A Delsarte–Yudin test of a cyclic code of length 8 and dimension 4 over GF(3) as a ground state of exp(−2r²) on S¹⁵

N = 81 classical particles lie on the unit sphere in ℝ¹⁶, and r is the chord between two. The energy E sums exp(−2r²) over all 3240 pairs, and E₀ is its minimum. The candidate is the sequences of length 8 over GF(3) that obey the linear recurrence with characteristic polynomial z⁴ + z³ + z + 2, with each symbol replaced by a vertex of an equilateral triangle centred at 0 and the whole vector normalized.

Bounds are rounded outwards (lower ones down, upper ones up). Unlike other decimals, differences from a bound (also as percentages) use its printed value, and shares of the slack are rounded so that they add up.

Words that differ in w places have the inner product 1 − (3/16)w. The code is linear, and listing it gives each word's partners as 20 at w = 4, 32 at w = 5, 8 at w = 6, 16 at w = 7, 4 at w = 8.

With t = x·y = 1 − r²/2, a pair has f(t) = exp(4t − 4). The zonal polynomials of S¹⁵ are P₁ = t, P₂ = (16t² − 1)/15, P₃ = (6t³ − t)/5, P₄ = (120t⁴ − 36t² + 1)/85, … Decimals are calculated from unrounded values, and then rounded.
t | partners n | f | P₂ | P₃ | P₄
−1/2 | 4 | 0.0024788 | 1/5 | −1/20 | −1/170
−5/16 | 16 | 0.0052475 | 3/80 | 53/2048 | −11233/696320
−1/8 | 8 | 0.011109 | −1/20 | 29/1280 | 239/43520
1/16 | 32 | 0.023518 | −1/16 | −25/2048 | 83/8192
1/4 | 20 | 0.049787 | 0 | −1/32 | −5/544
So E/N = ½ Σ n f = 0.96553. The candidate's structure factors S_k = 1 + Σ n P_k are S₁ = 0, S₂ = 0, S₃ = 243/640, S₄ = 7857/8704, so it's a 2-design. Any configuration's S_k are sums of squares, and for h = Σ c_k P_k,
2E/N = 81c₀ − h(1) + Σ n (f − h) + Σ_(k≥1) c_k S_k.
A bound needs h ≤ f and c₁, c₂, … ≥ 0.

In an ideal 3-design, the 80 partners would have Σt = −1, Σt² = 65/16, Σt³ = −1. Gauss quadrature puts them at the roots of 1024t² + 240t − 49, that is at −0.3653, 0.131, with weights 23.13, 56.87. Let h touch f nearby. The divided differences of f at −1/3, −1/3, 1/7, 1/7 are
order 0: 0.0048279, 0.0048279, 0.032433, 0.032433
order 1: 0.019312, 0.057971, 0.12973
order 2: 0.081185, 0.1507
order 3: 0.14598
Newton's products expand as
t + 1/3 = 1/3 + P₁
(t + 1/3)² = 25/144 + (2/3) P₁ + (15/16) P₂
(t + 1/3)²(t − 1/7) = 17/1008 + (23/126) P₁ + (55/112) P₂ + (5/6) P₃
So h = 0.027822 + 0.10008 P₁ + 0.1478 P₂ + 0.12165 P₃. The slack f − h = (t + 1/3)²(t − 1/7)² f⁽⁴⁾(ξ)/24 is nonnegative, like every derivative of f. Hence E₀/N ≥ (81c₀ − h(1))/2 ≈ (81 × 0.027822 − 0.39735)/2, and
0.9281 ≤ E₀/N ≤ 0.9656.

These bounds differ by 0.0375, which is 17% of the 0.227 saved over random positions. Of the slack, 6.5% comes from t = −1/2, 0.2% from t = −5/16, 4.6% from t = −1/8, 7.0% from t = 1/16, 20.0% from t = 1/4 and 61.7% from S₃. The candidate is not a ground state: numerical descent reaches a verified E/N ≤ 0.9339, which is below the candidate's E/N by 0.0316, or 84% of the gap. So 0.9281 ≤ E₀/N ≤ 0.9339.

Lower degrees give 0.69 (degree 1, contacts at −0.013) and 0.81 (degree 2, contacts at −1, 0.039).